The bottom of a frustrated band on an infinite decorated chain of four sites per cell

The operator cᵢ† puts a particle on site i. H is the sum of h over all shifts of the site numbers by multiples of 4. Enclose the lowest one-particle energy E₀ for
  (a) h = (c₁†c₃ − 2c₁†c₄ + c₂†c₄ − c₃†c₇ + c₄†c₅ + h.c.) + c₃†c₃
  (b) h = (−c₁†c₃ + 2c₁†c₄ + c₂†c₄ + 2c₃†c₇ + 2c₄†c₅ + h.c.) − c₁†c₁ + 2c₂†c₂
  (c) h = (−c₁†c₃ + c₁†c₄ + 2c₂†c₄ + 2c₃†c₇ + 2c₄†c₅ + h.c.) + c₁†c₁ + c₂†c₂ − c₄†c₄

Bounds are rounded outwards (lower ones down, upper ones up). Percentages come from the rounded numbers as printed.

(a) For amplitudes that gain a phase z = exp(ik) per cell, H becomes
  [0, 0, 1, −2 + z⁻¹]
  [0, 0, 0, 1]
  [1, 0, 1 − z − z⁻¹, 0]
  [−2 + z, 1, 0, 0]
Making every hopping negative can only lower E₀, as replacing ψ by |ψ| shows. The least ratio Hψ/ψ of any positive ψ is then a lower bound (Barta). With all hoppings negative and z = 1, (7, 3, 3, 7) goes to (−24, −7, −10, −24), so E₀ ≥ −24/7 ≥ −3.43.

With the true signs, and x = cos k in [−1, 1], the leading minors of H + 3.3 are
  3.3
  10.89
  −21.78x + 43.527 ≥ 21.747, least at x = 1
  −26.4x² + 24.486x + 59.4991 ≥ 8.6131, least at x = −1
The last is never negative and the others are positive, so by Sylvester's criterion E₀ ≥ −3.3. But det(H + 3.2) = −25.6x² + 26.624x + 47.7456 is −4.4784 at x = −1, so a level lies below −3.2.

Hence −3.3 ≤ E₀ ≤ −3.2, a gap of 2.9% of the upper bound's depth below the spectrum's mean (at 1/4). Numerically (uncertified) E₀ ≈ −3.2356, so the lower bound has 64% of the slack.

(b) Now H(z) is
  [−1, 0, −1, 2 + 2z⁻¹]
  [0, 2, 0, 1]
  [−1, 0, 2z + 2z⁻¹, 0]
  [2 + 2z, 1, 0, 0]
With all hoppings negative and z = 1, (6, 1, 5, 5) goes to (−31, −3, −26, −25), so E₀ ≥ −26/5 = −5.2.

With the true signs, the leading minors of H + 4.7 are
  3.7
  24.79
  99.16x + 109.813 ≥ 10.653, least at x = −1
  −214.4x² − 15.068x + 247.8111 ≥ 18.3431, least at x = 1
So E₀ ≥ −4.7. But det(H + 4.6) = −211.2x² − 31.296x + 213.9616 is −28.5344 at x = 1, so a level lies below −4.6.

Hence −4.7 ≤ E₀ ≤ −4.6, a gap of 2.1% of the upper bound's depth below the spectrum's mean (at 1/4). Numerically E₀ ≈ −4.6618, so the upper bound has 62% of the slack.

(c) Now H(z) is
  [1, 0, −1, 1 + 2z⁻¹]
  [0, 1, 0, 2]
  [−1, 0, 2z + 2z⁻¹, 0]
  [1 + 2z, 2, 0, −1]
With all hoppings negative and z = 1, (5, 3, 9, 6) goes to (−22, −9, −41, −27), so E₀ ≥ −41/9 ≥ −4.56.

With the true signs, the leading minors of H + 4.3 are
  5.3
  28.09
  112.36x + 115.487 ≥ 3.127, least at x = −1
  −84.8x² + 88.828x + 179.9971 ≥ 6.3691, least at x = −1
So E₀ ≥ −4.3. But det(H + 4.2) = −83.2x² + 71.552x + 154.2176 is −0.5344 at x = −1, so a level lies below −4.2.

Hence −4.3 ≤ E₀ ≤ −4.2, a gap of 2.2% of the upper bound's depth below the spectrum's mean (at 1/4). Numerically E₀ ≈ −4.2084, so the lower bound has 92% of the slack.